Inner projections for two electrons on a sphere around a magnetic monopole

Two electrons on a sphere that is pierced evenly by six flux quanta have H = ½(π₁² + π₂²) + V, with V = 10/r along the chord r, for unit radius. For a radius of 10 bohr the energy is E/100 hartree. The π are kinetic momenta, every Landau level is kept, and there is no Zeeman term. E is the lowest level with total angular momentum 0, whose states are spatially symmetric.

Bounds are rounded outwards (lower ones down, upper ones up). Gaps come from the printed numbers.

Write the state as f(r) times the free state in the lowest Landau level. On f, H = 3 + K + V, and means ⟨…⟩ have the weight r¹³ on [0, 2]. Here Krᵏ = ¼k(k + 14) rᵏ − k(k + 12) rᵏ⁻², so Kr = −13/r + (15/4)r and Kr² = −28 + 8r². Its levels are 0, 8, 18, … ⟨Krᵏ⟩ = 0 and ⟨r⟩ = 28/15 give ⟨r⁻¹⟩ = 7/13, ⟨r²⟩ = 7/2, ⟨r³⟩ = 112/17, ⟨r⁴⟩ = 112/9 and ⟨r⁵⟩ = 448/19.

Schwarz's inequality gives V ≥ |g⟩⟨g|/⟨g²/V⟩ for any g. Choosing g = (K − ε)f makes this weaker repulsion solvable: it lifts as many of K's levels above ε as the quadratic form G = ⟨fg⟩ + ⟨g²/V⟩ has negative directions. Try f = 1 + (10/13)r, with Kf = −10/r + (75/26)r and 1/V = r/10:
⟨f²⟩ = ⟨1 + (20/13)r + (100/169)r²⟩ = 1 + 112/39 + 350/169 = 3013/507
⟨f Kf⟩ = ⟨−10/r − 100/13 + (75/26)r + (375/169)r²⟩ = −70/13 − 100/13 + 70/13 + 2625/338 = 25/338
⟨rf²⟩ = ⟨r + (20/13)r² + (100/169)r³⟩ = 28/15 + 70/13 + 11200/2873 = 480494/43095
⟨rf Kf⟩ = ⟨−10 − (100/13)r + (75/26)r² + (375/169)r³⟩ = −10 − 560/39 + 525/52 + 42000/2873 = 12275/34476
⟨r(Kf)²⟩ = ⟨100/r − (750/13)r + (5625/676)r³⟩ = 700/13 − 1400/13 + 157500/2873 = 2800/2873.
So G ≈ 0.17142 − 6.0140ε + 1.1150ε², negative from 0.029 to 5.365. Hence E − 3 ≥ 5.365. This f has the exact cusp, so (K + V)f = 100/13 + (75/26)r, with mean 5.36591 and variance 0.00405. Temple's bound with the free level 8 is 5.364.

At ε = 5.365, one level must be lifted:
f = 1 + 0.82r + 0.057r²
g = −10.66/r − 6.961 − 1.3243r + 0.150195r²
⟨fg⟩ ≈ ⟨−10.66/r − 15.7022 − 7.63994r − 1.332508r² + 0.0476748r³ + 0.008561115r⁴⟩ ≈ −39.94657
⟨g²/V⟩ ≈ ⟨11.36356/r + 14.84085 + 7.66896r + 1.523475r² − 0.03372443r³ − 0.03978065r⁴ + 0.002255854r⁵⟩ ≈ 39.94320.
G ≈ −0.00337 < 0, so E − 3 ≥ 5.365. Bazley's projection on 1, 2, 4 and 8 of K's eigenfunctions gives 5.3571, 5.36527, 5.3654490 and 5.365450529.

Building f from the first n of 1, r, r², …, with Rayleigh–Ritz in the same, encloses E − 3. Gaps are relative to V's shift of this level, about 5.37.
n | lower | upper | gap | time
2 | 5.365439 | 5.365457 | 0.00034% | 9 ms
3 | 5.365450524 | 5.365450536 | 2.2×10⁻⁷% | 10 ms
So, with Bazley's lower bound, 8.365450529 ≤ E ≤ 8.365450536.